Heat-bath dynamics of an Ising chain with second-neighbour coupling

Each site of an infinite chain has a spin + or −. A configuration's weight has a factor 2 for each pair of equal neighbours, 2 for each equal pair at distance 2 and 2 for each + spin. At rate 1 each site is redrawn given all the others. Bound the generator's gap Δ in equilibrium.

All bounds are rounded outwards (lower ones down, upper ones up). The percentage width comes from the printed bounds, as does the percentage after “at least”, which is rounded down.

Minus the generator is H = Σhᵢ, with projectors hᵢ = 1 − (conditional average over site i). In each context, with a dot for that site, the odds of +:− are
32:1 in ++·++
8:1 in ++·+− ++·−+ +−·++ −+·++
2:1 in ++·−− +−·+− +−·−+ −+·+− −+·−+ −−·++
1:2 in +−·−− −+·−− −−·+− −−·−+
1:8 in −−·−−

Path coupling gives Δ ≥ κ if a one-site difference between two copies always heals faster, by κ, than it spreads. It spreads to a neighbour at the difference of that neighbour's two flip rates. The worst contexts, one for each net rate:
context | healing rate | spreading rates at offsets −2,−1,1,2 | net
+++−·−++− | 1 | 2/9, 2/9, 2/9, 1/3 | 0
++−+·−−−+ | 1 | 8/99, 1/3, 1/3, 1/3 | −8/99
+++−·−+−+ | 1 | 2/9, 2/9, 1/3, 1/3 | −1/9
++−−·−+−+ | 1 | 2/9, 1/3, 1/3, 1/3 | −2/9
+−+−·−+−+ | 1 | 1/3, 1/3, 1/3, 1/3 | −1/3
So it fails.

H² is H plus anticommutators, and only nearby ones can be negative. They obey {hᵢ,hⱼ} ≥ −c(hᵢ + hⱼ), with c the largest canonical correlation below 1 between the two sites, given the rest. The leading cases at each distance, one for each nonzero value:
context | joint weights | c²
++··++ | [[256,8], [8,1]] | 192²/(264·9·264·9) = 64/9801
++··+− | [[64,8], [2,1]] | 48²/(72·3·66·9) = 16/891
++··−+ | [[16,2], [2,1]] | 12²/(18·3·18·3) = 4/81
++··−− | [[8,4], [1,2]] | 12²/(12·3·9·6) = 2/27
+−··−+ | [[2,1], [1,2]] | 3²/(3·3·3·3) = 1/9
++·+·++ | [[256,8], [8,1]] | 192²/(264·9·264·9) = 64/9801
++·+·+− | [[64,8], [2,1]] | 48²/(72·3·66·9) = 16/891
++·+·−− | [[32,16], [1,2]] | 48²/(48·3·33·18) = 8/297
++·−·++ | [[16,2], [2,1]] | 12²/(18·3·18·3) = 4/81
++·−·+− | [[8,4], [1,2]] | 12²/(12·3·9·6) = 2/27
+−·−·+− | [[2,1], [1,2]] | 3²/(3·3·3·3) = 1/9
So c ≤ 1/3 and 1/3 at distances 1 and 2: H² ≥ (1 − 2Σc)H has coefficient −1/3 and fails.

The transfer matrix on ++, +−, −+, −− is [[8,1,0,0], [0,0,4,2], [4,2,0,0], [0,0,2,4]]. From x⁴ − 12x³ + 24x² + 72x − 144 = 0 its top eigenvalue is 8.331, with left vector (1, 0.1399, 0.08268, 0.06460) and right (1, 0.3307, 0.5595, 0.2584). Unrounded, these give P(+++) = 0.86575, P(++−) = 0.03579, P(+−+) = 0.03388, P(+−−) = 0.00782, P(−++) = 0.03579, P(−+−) = 0.00592, P(−−+) = 0.00782, P(−−−) = 0.00723.

Upper bounds. A test function Σₓe^(ikx)uₓ gives Δ ≤ f/S, its Dirichlet form over its variance, per site. Below, [w] is 1 where the string w occurs and 0 elsewhere. For u = spin at k = 0, f sums probability × rate × |change|² over one direction of each move that contributes: ++(−→+)++ 0.02495 × 32/33 × 4; ++(−→+)+− 0.004125 × 8/9 × 4; ++(−→+)−+ 0.003490 × 8/9 × 4; ++(−→+)−− 0.003224 × 2/3 × 4; −+(−→+)++ 0.004125 × 8/9 × 4; −+(−→+)+− 0.0006821 × 2/3 × 4; −+(−→+)−+ 0.0005771 × 2/3 × 4; −+(−→+)−− 0.0005330 × 1/3 × 4; +−(−→+)++ 0.003490 × 8/9 × 4; +−(−→+)+− 0.0005771 × 2/3 × 4; +−(−→+)−+ 0.001953 × 2/3 × 4; +−(−→+)−− 0.001804 × 1/3 × 4; −−(−→+)++ 0.003224 × 2/3 × 4; −−(−→+)+− 0.0005330 × 1/3 × 4; −−(−→+)−+ 0.001804 × 1/3 × 4; −−(−→+)−− 0.001666 × 1/9 × 4. S is the Fourier sum of the covariances at all distances, and both come from unrounded values. The best few distinct bounds from each length of string, with k the best multiple of π/2 or π/3 for each u:
u | mean | covariance at distance 0, 1, … | k | S | f | Δ ≤
spin | 0.886 | 0.214, 0.0473, 0.0397 | 0 | 0.4557 | 0.1852 | 0.407
[++] | 0.902 | 0.0888, 0.0530, 0.0186 | 0 | 0.2731 | 0.1396 | 0.512
[−−] | 0.0151 | 0.0148, 0.00700, 0.00324 | 0 | 0.0420 | 0.0224 | 0.534
[+++] | 0.866 | 0.116, 0.0819, 0.0489 | 0 | 0.450 | 0.258 | 0.574
[−−−] | 0.00723 | 0.00717, 0.00342, 0.00161 | 0 | 0.02027 | 0.01243 | 0.614
[++++] | 0.831 | 0.140, 0.107, 0.0755, 0.0451 | 0 | 0.662 | 0.412 | 0.623
Optimizing u on 3, 4, 5, 7, 9 sites (4, 8, 16, 64, 256 parameters, 0.8 s) gives Δ ≤ 0.367, 0.352, 0.346, 0.340, 0.339 at k = 0.

Lower bounds. Let εₘ be the least nonzero level of m consecutive terms with the worst fixed boundary. Terms more than 2 apart commute, so their products are ≥ 0, and ‖h‖ ≤ 1. Squaring the block and adding its translates, as Knabe did, then gives Δ ≥ (mεₘ − 2²)/(m − 2), which no length below makes positive. A semidefinite program also finds a γ for which H² − γH splits into positive m-term pieces and positive distant products, so Δ ≥ γ.
m | largest matrix | εₘ ≥ | that boundary | unknowns in the program | γ | seconds
3 | 8 | 0.4414 | +−…−+ | 96 | 0.0485 | 0.08
4 | 16 | 0.3042 | +−…−− | 448 | 0.118 | 0.2
5 | 32 | 0.2359 | −−…−− | 1920 | 0.173 | 3
6 | 64 | 0.2025 | −−…−− | 7936 | 0.222 | 94
7 | 128 | 0.1903 | −−…−− | – | not run | 0.2
8 | 256 | 0.1890 | −−…−− | – | not run | 0.9

So 0.222 ≤ Δ ≤ 0.339, a width of 35% of the upper bound. The level ε₈ ≤ 0.1891, with 4, 10, 16, 20, 20, 16, 10, 4% of its energy on successive terms, lies at least 14% below Δ: the ends put it inside the bulk gap.